26 electrons with spin and two valleys in a two-dimensional parabolic dot

N = 26 electrons with spin and two valleys have H = Σ½(pᵢ² + rᵢ²) + ΣV(rᵢⱼ) on ℝ², in oscillator units, with V = 4/r for each of 325 pair distances r. E is the ground-state energy.

Bounds are rounded outwards (lower ones down, upper ones up), and the constants in the tangent bound in the safe direction. Gaps come from the printed numbers.

Filling shells gives 4 × 1 + 8 × 2 + 12 × 3 + 2 × 4 = 64 for V = 0, of which 63 is internal. Keeping fractions x of the internal kinetic energy and y of the trap leaves 63√(xy).

Tangent: convexity in r² gives 1/r ≥ 3/(2 × 4.8) − r²/(2 × 4.8³). Over 325 pairs that uses 26 × 4/4.8³ ≤ 0.94040 of the trap, so E ≥ 1 + 63√0.05960 + 1950/4.8, at least 422.63.

Pairs: give them 0.9 of the kinetic energy and 0.99 of the trap, as 1.8p²/26 + 0.99r²/52 + 4/r each. Its levels are certified to be at least 1.3343 if even and 1.3374 if odd, and the Young diagram [4⁶,2] allows the most even pairs, (325 − 35)/2 = 145. So E ≥ 1 + 63√(0.1 × 0.01) + 145 × 1.3343 + 180 × 1.3374 ≥ 437.19. Giving them everything, as Hall and Post do, yields 437.86, which is better.

Onsager: centre a countercharge 26 on the centre of mass, ρ = 0, with surface density ∝ √(6.35² − ρ²). In the plane its potential is at least 19.5π(1 − ρ²/80.645)/6.35, and its self-energy is 202.8π/6.35. Spreading each electron on a sphere of radius 6.35/√78 costs at most √78/6.35. As field energy is positive, ΣV + 0.95703 × ½Σρᵢ² ≥ 4 × (150.500 − 36.162) up to rounding, so E ≥ 1 + 63√0.04297 + 457.352, at least 471.41.

From above, average the C(16, 2) determinants of least quanta at internal frequency Ω. By relative quanta q, with 1/r in units of √(πΩ/2):
q | pairs | ⟨1/r⟩ | product
0 | 4531/64 | 1 | 70.797
1 | 3795/32 | 1/2 | 59.297
2 | 3681/64 | 1/2 | 28.758
3 | 913/16 | 3/8 | 21.398
4 | 1029/64 | 3/8 | 6.029
5 | 155/32 | 5/16 | 1.514
6 | 7/64 | 5/16 | 0.034
The sum is 187.827, so the energy is 1 + 31.5(Ω + 1/Ω) + 941.625√Ω, and Ω = 0.16 gives E ≤ 579.57.

Relative to the shift 579.57 − 64, the gaps are 30% for the tangent, 27% for pairs and 21% for Onsager, so 471.41 ≤ E ≤ 579.57.

For other N:
N | free | tangent point | tangent bound | radius | Onsager | Ω | upper
13 | 23 | 3.8 | 129.19 | 5.1 | 130.79 | 0.18 | 177.49
25 | 60 | 4.7 | 395.30 | 6.25 | 438.94 | 0.16 | 541.99
27 | 68 | 4.85 | 450.69 | 6.4 | 504.71 | 0.16 | 618.08
52 | 180 | 6 | 1361.44 | 7.95 | 1625.67 | 0.14 | 1873.01